A one-dimensional complex A₂B₂C with contact forces

The real line holds two bosons A of mass 2 and charge −1, two bosons B of mass 3 and charge −1 and one particle C of mass 2 and charge 4. H = Σpᵢ²/2mᵢ + Σgᵢⱼδ(xᵢ − xⱼ) over ten pairs (ħ = 1), with the charges' products g(AA) = 1, g(AB) = 1, g(AC) = −4, g(BB) = 1 and g(BC) = −4. Is A₂B₂C stable, and where is the bottom E of its spectrum?

Decimal bounds are rounded outwards (lower ones down, upper ones up). Percentages come from the printed bounds.

A pair of reduced mass μ has the cusp exp(−κ|x|), with κ = −μg: κ(AA) = −1 × 1 = −1, κ(AB) = −1 × 6/5 = −6/5, κ(AC) = 4 × 1 = 4, κ(BB) = −1 × 3/2 = −3/2 and κ(BC) = 4 × 6/5 = 24/5. So AC is bound at −½ × 4 × 4 = −8 and BC is bound at −½ × 24/5 × 4 = −48/5.

Hall–Post: the internal kinetic energy is the sum of the pairs' relative ones with weights (mᵢ + mⱼ)/12, and each weight divides that pair's energy. Dropping the AA, AB and BB repulsion leaves E ≥ −2 × 8/(1/3) − 2 × (48/5)/(5/12) = −2352/25 = −94.0800.

Barta: E is at least the least Hψ/ψ of any positive ψ. The product ψ of the ten cusps cancels every δ, and decays in each gap at the rate a = Σκ of the pairs spanning it. With vᵢ = −∂ᵢ ln ψ/mᵢ, the 16 orderings up to reflection have
ordering | a | v | Hψ/ψ = −Σ½mv² | probability
AABBC | 3/5, 16/5, 89/10, 88/5 | −3/10, −13/10, −19/10, −29/10, 44/5 | −389/4 | 0.0048
AABCB | 3/5, 16/5, 89/10, 9/10 | −3/10, −13/10, −19/10, 4, 3/10 | −2333/100 | 0.0935
AACBB | 3/5, 16/5, 24/5, 9/10 | −3/10, −13/10, −4/5, 13/10, 3/10 | −509/100 | 0.1733
ABABC | 3/5, 39/10, 89/10, 88/5 | −3/10, −11/10, −5/2, −29/10, 44/5 | −9821/100 | 0.0039
ABACB | 3/5, 39/10, 89/10, 9/10 | −3/10, −11/10, −5/2, 4, 3/10 | −2429/100 | 0.0767
ABBAC | 3/5, 39/10, 51/5, 88/5 | −3/10, −11/10, −21/10, −37/10, 44/5 | −1993/20 | 0.0034
ABBCA | 3/5, 39/10, 51/5, 3/5 | −3/10, −11/10, −21/10, 24/5, 3/10 | −633/20 | 0.1004
ABCAB | 3/5, 39/10, 39/10, 9/10 | −3/10, −11/10, 0, 3/2, 3/10 | −429/100 | 0.1751
ABCBA | 3/5, 39/10, 39/10, 3/5 | −3/10, −11/10, 0, 11/10, 3/10 | −381/100 | 0.1313
ACABB | 3/5, 51/5, 24/5, 9/10 | −3/10, −24/5, 27/10, 13/10, 3/10 | −3309/100 | 0.0544
ACBAB | 3/5, 51/5, 39/10, 9/10 | −3/10, −24/5, 21/10, 3/2, 3/10 | −3213/100 | 0.0669
BAABC | 9/10, 39/10, 89/10, 88/5 | −3/10, −3/2, −5/2, −29/10, 44/5 | −9869/100 | 0.0026
BAACB | 9/10, 39/10, 89/10, 9/10 | −3/10, −3/2, −5/2, 4, 3/10 | −2477/100 | 0.0511
BABAC | 9/10, 39/10, 51/5, 88/5 | −3/10, −3/2, −21/10, −37/10, 44/5 | −10013/100 | 0.0023
BACAB | 9/10, 39/10, 39/10, 9/10 | −3/10, −3/2, 0, 3/2, 3/10 | −477/100 | 0.0584
BBAAC | 9/10, 24/5, 51/5, 88/5 | −3/10, −13/10, −27/10, −37/10, 44/5 | −10109/100 | 0.0019
The least value, in BBAAC, proves E ≥ −10109/100 = −101.0900. The probabilities go as 1/Πa, halved for ABCBA and BACAB with no separate mirror image, and averaging with their unrounded values gives E ≤ −16.7163.

The v need not be a gradient. Squaring ∂ᵢ + mᵢvᵢ proves E ≥ −max Σ½mv² whenever the separation speeds of two neighbours, before and after their exchange, add up to at least −2g: −2 for AA, −2 for AB, 8 for AC, −2 for BB and 8 for BC. The optimum rounds to this, with v reversed and negated in mirror images.
ordering | v | Σ½mv²
AABBC | 0, −0.36, −1, −2, 4.88 | 31.444
AABCB | −0.98, −1.98, −2.4, 1.95, 3.07 | 31.46065
AACBB | −2.25, −3.25, −0.99, 2.66, 1.66 | 31.3519
ABABC | 0, −0.26, −1.62, −1.89, 4.83 | 31.41285
ABACB | −0.85, −1.57, −3.15, 1.77, 3.05 | 31.429
ABBAC | 0, −0.1, −1.1, −2.83, 4.65 | 31.4614
ABBCA | −0.66, −1.37, −2.37, 2.87, 3.39 | 31.4053
ABCAB | −2.06, −2.76, 0.12, 3.2, 1.9 | 31.3394
ABCBA | −2.06, −2.76, 0, 2.76, 2.06 | 31.34
ACABB | −3.36, −2.65, 3.09, 1.47, 0.47 | 31.4329
ACBAB | −3.38, −2.84, 2.28, 1.9, 0.61 | 31.45575
BAABC | 0, −0.56, −1.56, −1.82, 4.87 | 31.4327
BAACB | −0.78, −2.06, −3.06, 1.73, 3.04 | 31.3751
BABAC | 0, −0.39, −1.03, −2.77, 4.69 | 31.41245
BACAB | −1.91, −3.21, 0, 3.21, 1.91 | 31.5525
BBAAC | 0, −0.27, −1.63, −2.63, 4.66 | 31.39875
In ABBCA, for instance, AB has −0.71 − 1.29 = −2 with BABCA, BB has 2 × (−1) = −2, BC has 5.24 + 2.76 = 8 with ABCBA and CA has 0.52 + 7.48 = 8 with ABBAC. Hence E ≥ −31.5525.

For an upper bound, let the rate in a gap depend freely on the two groups that it separates: a = 3.2 for A–AB₂C, 4.4 for B–A₂BC, 13.1 for C–A₂B₂, 6.7 for A₂–B₂C, 7.7 for AB–ABC, 11.1 for AC–AB₂, 8.6 for B₂–A₂C and 10.6 for BC–A₂B.
ordering | probability, rounded to sum to 1 | v | Σ½mv² | contacts Σga
AABBC | 0.0323 | −1.6, −1.75, −1.3, −5/6, 6.55 | 52.10 | 3.2 + 6.7 + 10.6 − 52.4 = −31.9
AABCB | 0.0960 | −1.6, −1.75, −1.3, 3.1, 22/15 | 20.99 | 3.2 + 6.7 − 42.4 − 17.6 = −50.1
AACBB | 0.1184 | −1.6, −1.75, −0.95, 1.4, 22/15 | 12.69 | 3.2 − 26.8 − 34.4 + 4.4 = −53.6
ABABC | 0.0281 | −1.6, −1.5, −1.45, −5/6, 6.55 | 51.98 | 3.2 + 7.7 + 10.6 − 52.4 = −30.9
ABACB | 0.0835 | −1.6, −1.5, −1.45, 3.1, 22/15 | 20.87 | 3.2 + 7.7 − 42.4 − 17.6 = −49.1
ABBAC | 0.0268 | −1.6, −1.5, −17/15, −1, 6.55 | 51.76 | 3.2 + 7.7 + 11.1 − 52.4 = −30.4
ABBCA | 0.1097 | −1.6, −1.5, −17/15, 3.95, 1.6 | 26.02 | 3.2 + 7.7 − 44.4 − 12.8 = −46.3
ABCAB | 0.1150 | −1.6, −1.5, 0, 1.65, 22/15 | 11.88 | 3.2 − 30.8 − 30.8 + 4.4 = −54
ABCBA | 0.0791 | −1.6, −1.5, 0, 1.5, 1.6 | 11.87 | 3.2 − 30.8 − 30.8 + 3.2 = −55.2
ACABB | 0.0714 | −1.6, −3.95, 1.25, 1.4, 22/15 | 25.89 | −12.8 − 44.4 + 8.6 + 4.4 = −44.2
ACBAB | 0.0798 | −1.6, −3.95, 17/15, 1.65, 22/15 | 26.04 | −12.8 − 44.4 + 7.7 + 4.4 = −45.1
BAABC | 0.0204 | −22/15, −1.65, −1.45, −5/6, 6.55 | 52.00 | 4.4 + 7.7 + 10.6 − 52.4 = −29.7
BAACB | 0.0608 | −22/15, −1.65, −1.45, 3.1, 22/15 | 20.89 | 4.4 + 7.7 − 42.4 − 17.6 = −47.9
BABAC | 0.0195 | −22/15, −1.65, −17/15, −1, 6.55 | 51.78 | 4.4 + 7.7 + 11.1 − 52.4 = −29.2
BACAB | 0.0418 | −22/15, −1.65, 0, 1.65, 22/15 | 11.90 | 4.4 − 30.8 − 30.8 + 4.4 = −52.8
BBAAC | 0.0174 | −22/15, −1.4, −1.25, −1, 6.55 | 51.63 | 4.4 + 8.6 + 11.1 − 52.4 = −28.3
The unrounded entries give E ≤ −23.5523, and sums of 3, 8 and 24 such functions, with identical particles told apart and then symmetrized, give −24.3064, −25.1073 and −25.4503 (2.3 s).

Against E ≤ −25.4503, relative gaps are 270% for Hall–Post, 297% for Barta and 23% for the unrounded v, whose bound is −31.4153 (40 ms). Dropping the AA repulsion lowers that to −32.762. Dropping the AB repulsion lowers that to −38.070. Dropping the BB repulsion lowers that to −33.160.

The same bound on the fragments gives thresholds of at least −25.9011 for A + AB₂C, at least −23.8037 for B + A₂BC, at least −19.2517 for A₂ + B₂C, at least −17.2397 for AB + ABC, at least −15.3901 for B₂ + A₂C, −48/5 for BC + A₂B, −8 for AC + AB₂ and 0 for C + A₂B₂. The upper bound is not below the value for A + AB₂C, so stability is left open.